Bound states of a waveguide junction with four leads

← A · · B →
· C D E F ·
← G · · H I
· · · · · ↓

The lettered columns are 5, 5, 3, 4 and 4 wide, and the rows, from the top, 4, 3 and 5 high. Each arrow continues its row or column to infinity. With hard walls, bound the eigenvalues λₙ of −∇² below the continuum.

Bounds are rounded outwards (lower ones down, upper ones up). Gaps and binding energies come from the printed numbers.

The leads are 4 and 5 wide, so the continuum's edge is π²/25 = 0.3947842. Hersch's method gives each shared border its own number p, and adds p∫ψ² over that border to the energy on one side and −p∫ψ² on the other, which changes nothing in total. Each piece then separates into intervals with these Robin coefficients at their ends (∞ at walls), and λ₁ is at least the lowest piece's level. The table gives each interval's two coefficients and its ground state, with rounded constants and coordinates measured within the piece, and adds up the exact levels, each rounded down.

piece | x ends: ground state | y ends: ground state | level ≥
A | (0.56, ∞): sin(0.485(5−x)) | (−0.15, ∞): sin(0.263(4−y)) | 0.235 + 0.069 = 0.304
B | (∞, 0.56): sin(0.584x) | (−0.3, ∞): sinh(0.198(4−y)) | 0.340 − 0.040 = 0.300
C | (∞, 0.89): sin(0.522x) | (−0.04, 0.15): cos(0.166y + 0.24) | 0.272 + 0.027 = 0.299
D | (−0.89, 0.88): cosh(0.890(5−x) + 2.6) | (∞, ∞): sin(πy/3) | −0.793 + 1.096 = 0.303
E | (−0.88, −0.12): cosh(0.891(3−x) − 0.14) | (∞, ∞): sin(πy/3) | −0.794 + 1.096 = 0.302
F | (0.12, ∞): sin(0.457(4−x)) | (0.04, 0.3): cos(0.304y − 0.13) | 0.208 + 0.092 = 0.300
G | (0.3, ∞): sin(0.435(5−x)) | (∞, 0.04): sin(0.338y) | 0.189 + 0.114 = 0.303
H | (∞, 0.15): sin(0.470x) | (∞, −0.04): sin(0.286y) | 0.220 + 0.082 = 0.302
I | (−0.15, ∞): sin(0.263(4−x)) | (0.56, ∞): sin(0.485(5−y)) | 0.069 + 0.235 = 0.304

The lead at G, with p = −0.3, has π²/25 − 0.3² ≥ 0.304 and the leads at A, B and I, with p = −0.56, have π²/16 − 0.56² ≥ 0.303. So λ₁ ≥ 0.299.

Cutting off a lead 1.5 widths down with a Robin wall of coefficient κ leaves a tail that costs at least its threshold minus κ². So λₙ is at least the smaller of that and the cut region's n-th level, which finite elements bound by Lehmann–Goerisch. The same functions, with tails that decay at the rate κ, give upper bounds. Binding is the edge minus the upper bound.

n | widest lead's κ | lower | upper | binding/edge | gap/binding
1 | 0.2138 | 0.349029 | 0.349043 | 11.6% | 0.031%

Neumann cuts at the arrows' tails (Robin ones in narrower leads) leave level 2 at or above 0.4202, so exactly one level lies below the edge. The maps give the trial probabilities in percent (uncertified).

n = 1, with 17% in the leads:
10  ·  · <1  ·
29  1 <1 <1  ·
43  ·  · <1 <1